Bound states of a waveguide junction with four leads

· ↑ · A →
← B C D ·
· E · ↓ ·

A to E are unit squares. Each arrow continues its row or column to infinity. With hard walls, bound the eigenvalues λₙ of −∇² below the continuum.

Bounds are rounded outwards (lower ones down, upper ones up). Gaps and binding energies come from the printed numbers.

The leads are 1 wide, so the continuum's edge is π² = 9.869604. Cutting off the leads and separating these pieces, with Neumann conditions on all sides that aren't entirely wall, can only lower any level that lies below the edge:

piece | size | hard on | levels/π²
A | 1×1 | left, top | (1/2)² + (1/2)² = 1/2; too high: (1/2)² + (3/2)² = 5/2
B | 1×1 | no side | 0 + 0 = 0; too high: 0 + 1 = 1
C | 1×1 | bottom, top | too high: 0 + 1 = 1
D | 1×1 | right | (1/2)² + 0 = 1/4; too high: (1/2)² + 1 = 5/4
E | 1×1 | left, right, bottom | too high: 1 + (1/2)² = 5/4

With three values below 1, at most three levels lie there. Hard walls around BCD give 10/9, too high to show binding.

Cut each lead off. A hard wall at the cut raises the levels. A Robin wall with the coefficient κ = √(t − ε), where t is that lead's threshold, can only lower any level that lies below the energy ε. With ε at the edge, finite elements (Lehmann–Goerisch from below, Ritz from above) bracket the count:

lead kept, in widths | Robin levels ≥ | hard levels ≤ | count | time
0 | 3.132, 6.546, 9.721, 12.26 | 9.044, 10.17 | 1 to 3 | 0.4 s
1/2 | 6.187, 7.480, 9.922 | 6.911, 8.051, 11.83 | 2 | 0.6 s
3/2 | 6.501, 7.703, 9.896 | 6.521, 7.734, 10.48 | 2 | 0.3 s

Putting ε at each level gives the lower bounds below, and trial tails that decay at the rate κ give the upper ones. Binding is the edge minus the upper bound.

n | κ | lower | upper | binding/edge | gap/binding
1 | 1.832 | 6.51068 | 6.51100 | 34.0% | 0.0095%
2 | 1.466 | 7.71807 | 7.71823 | 21.8% | 0.0074%

So exactly two levels lie below the edge. The maps give the trial probabilities in percent (uncertified), with the sign of ψ, or ± where both signs matter.

n = 1, with 17% in the leads:
 ·  · <1
65  9  2
 7  ·  ·

n = 2, with 14% in the leads:
  ·   · +20
 −3 +10 +53
 <1   ·   ·